Temple's inequality by Wick ordering in two dimensions

(a) A particle in two dimensions has H = −∇² + V with V = x⁴/5 + y⁴/2 + x²y/10 + 4x² + xy/4 + y² (ħ²/2m = 1). E₀ is its lowest energy. Enclose E₀ from the mean and variance of H in a Gaussian.
(b) As in (a), with V = x⁴/2 + y⁴/2 + x²y/10 + 4x² + xy/4 + y².
(c) As in (a), with V = x⁴ + y⁴/2 + x²y/10 + 4x² + xy/4 + y².

Bounds are rounded outwards (lower ones down, upper ones up), and energy variances are rounded up. Gaps and percentages come from the rounded numbers as printed.

(a) The ground state is unchanged by every reversal of coordinates that keeps V; let E₁ be the next such level. With V₀ = 4x² + 9y²/4,
  V − V₀ = (1/5)(x² + y/4 − 5/8)² + (1/2)(y² − 27/20)² + (1/4)(x + y/2)² + (1/40)(y + 5/4)² − 3291/3200
V₀'s first such excited state is the one that grows as y times its Gaussian, at 2 + 3/2 + 3 = 13/2, so E₁ ≥ 13/2 − 3291/3200 > 27/5 = ρ. If E₁ ≥ ρ, then (H − E₀)(H − ρ) ≥ 0, so a state of mean energy η < ρ and variance σ² gives Temple's bounds η − σ²/(ρ − η) ≤ E₀ ≤ η.

If a Gaussian φ² gives x the variance α, the Wick powers :x²: = x² − α, :x³: = x³ − 3αx and :x⁴: = x⁴ − 6αx² + 3α² are orthogonal, with ⟨(:xⁿ:)²⟩ = n!αⁿ. Mixed powers are their products. In them, the constant term of Hφ/φ is η and the rest gives σ².

Take φ = e^(−x² − 3y²/4), with variances (1/4, 1/3). Then
  Hφ/φ = x⁴/5 + y⁴/2 + x²y/10 + xy/4 − 5y²/4 + 7/2
    = (1/5):x⁴: + (1/2):y⁴: + (1/10):x²y: + (3/10):x²: + (1/4):xy: − (1/4):y²: + (1/40):y: + 263/80
  σ² = (1/5)²(3/32) + (1/2)²(8/27) + (1/10)²(1/24) + (3/10)²(1/8) + (1/4)²(1/12) + (1/4)²(2/9) + (1/40)²(1/3) ≤ 0.109
with 68% of that from :y⁴:. So η = 263/80 and E₀ ≥ 263/80 − 0.109/(27/5 − 263/80) > 3.235.

So 3.235 ≤ E₀ ≤ 3.288, a gap of 1.6% of the zero-point energy. Numerically (uncertified) E₀ ≈ 3.2770. On the same scale the lower bound misses it by 1.3%, and the upper by 0.34%.

(b) With V₀ = 4x² + 9y²/4,
  V − V₀ = (1/2)(x² − y²/4 − 1/4)² + (15/32)(y² − 7/5)² + (1/4)(xy + x/5 + 1/2)² + (6/25)(x − 5/48)² − 1949/1920
V₀'s first such excited state is the one that grows as y times its Gaussian, at 2 + 3/2 + 3 = 13/2, so E₁ ≥ 13/2 − 1949/1920 > 27/5 = ρ.

Take φ = e^(−x² − 3y²/4), with variances (1/4, 1/3). Then
  Hφ/φ = x⁴/2 + y⁴/2 + x²y/10 + xy/4 − 5y²/4 + 7/2
    = (1/2):x⁴: + (1/2):y⁴: + (1/10):x²y: + (3/4):x²: + (1/4):xy: − (1/4):y²: + (1/40):y: + 107/32
  σ² = (1/2)²(3/32) + (1/2)²(8/27) + (1/10)²(1/24) + (3/4)²(1/8) + (1/4)²(1/12) + (1/4)²(2/9) + (1/40)²(1/3) ≤ 0.188
with 39% of that from :y⁴:. So η = 107/32 and E₀ ≥ 107/32 − 0.188/(27/5 − 107/32) = 18213/5600 > 3.252.

Take φ = e^(−9x²/8 − 3y²/4), with variances (2/9, 1/3). Then
  Hφ/φ = x⁴/2 + y⁴/2 + x²y/10 − 17x²/16 + xy/4 − 5y²/4 + 15/4
    = (1/2):x⁴: + (1/2):y⁴: + (1/10):x²y: − (19/48):x²: + (1/4):xy: − (1/4):y²: + (1/45):y: + 721/216
  σ² = (1/2)²(128/2187) + (1/2)²(8/27) + (1/10)²(8/243) + (19/48)²(8/81) + (1/4)²(2/27) + (1/4)²(2/9) + (1/45)²(1/3) ≤ 0.124
with 60% of that from :y⁴:. So η = 721/216 and E₀ ≥ 721/216 − 0.124/(27/5 − 721/216) > 3.277.

So 3.277 ≤ E₀ ≤ 3.338, a gap of 1.8% of the zero-point energy. Numerically (uncertified) E₀ ≈ 3.3264. On the same scale the lower bounds 3.252 and 3.277 miss it by 2.2% and 1.5%, and the upper bounds 3.344 and 3.338 by 0.53% and 0.35%.

(c) With V₀ = 4x² + 9y²/4,
  V − V₀ = (x² + y/20 − 1/4)² + (1/2)(y² − 13/10)² + (1/2)(x + y/4)² + (13/800)(y + 10/13)² − 4769/5200
V₀'s first such excited state is the one that grows as y times its Gaussian, at 2 + 3/2 + 3 = 13/2, so E₁ ≥ 13/2 − 4769/5200 > 11/2 = ρ.

Take φ = e^(−5x²/4 − 3y²/4), with variances (1/5, 1/3). Then
  Hφ/φ = x⁴ + y⁴/2 + x²y/10 − 9x²/4 + xy/4 − 5y²/4 + 4
    = :x⁴: + (1/2):y⁴: + (1/10):x²y: − (21/20):x²: + (1/4):xy: − (1/4):y²: + (1/50):y: + 171/50
  σ² = (24/625) + (1/2)²(8/27) + (1/10)²(2/75) + (21/20)²(2/25) + (1/4)²(1/15) + (1/4)²(2/9) + (1/50)²(1/3) ≤ 0.22
with 40% of that from :x²:. So η = 171/50 and E₀ ≥ 171/50 − 0.22/(11/2 − 171/50) = 8617/2600 > 3.314.

Take φ = e^(−9x²/8 − 3y²/4), with variances (2/9, 1/3). Then
  Hφ/φ = x⁴ + y⁴/2 + x²y/10 − 17x²/16 + xy/4 − 5y²/4 + 15/4
    = :x⁴: + (1/2):y⁴: + (1/10):x²y: + (13/48):x²: + (1/4):xy: − (1/4):y²: + (1/45):y: + 737/216
  σ² = (128/2187) + (1/2)²(8/27) + (1/10)²(8/243) + (13/48)²(8/81) + (1/4)²(2/27) + (1/4)²(2/9) + (1/45)²(1/3) ≤ 0.159
with 47% of that from :y⁴:. So η = 737/216 and E₀ ≥ 737/216 − 0.159/(11/2 − 737/216) > 3.335.

So 3.335 ≤ E₀ ≤ 3.413, a gap of 2.3% of the zero-point energy. Numerically (uncertified) E₀ ≈ 3.3999. On the same scale the lower bounds 3.314 and 3.335 miss it by 2.5% and 1.9%, and the upper bounds 3.420 and 3.413 by 0.59% and 0.39%.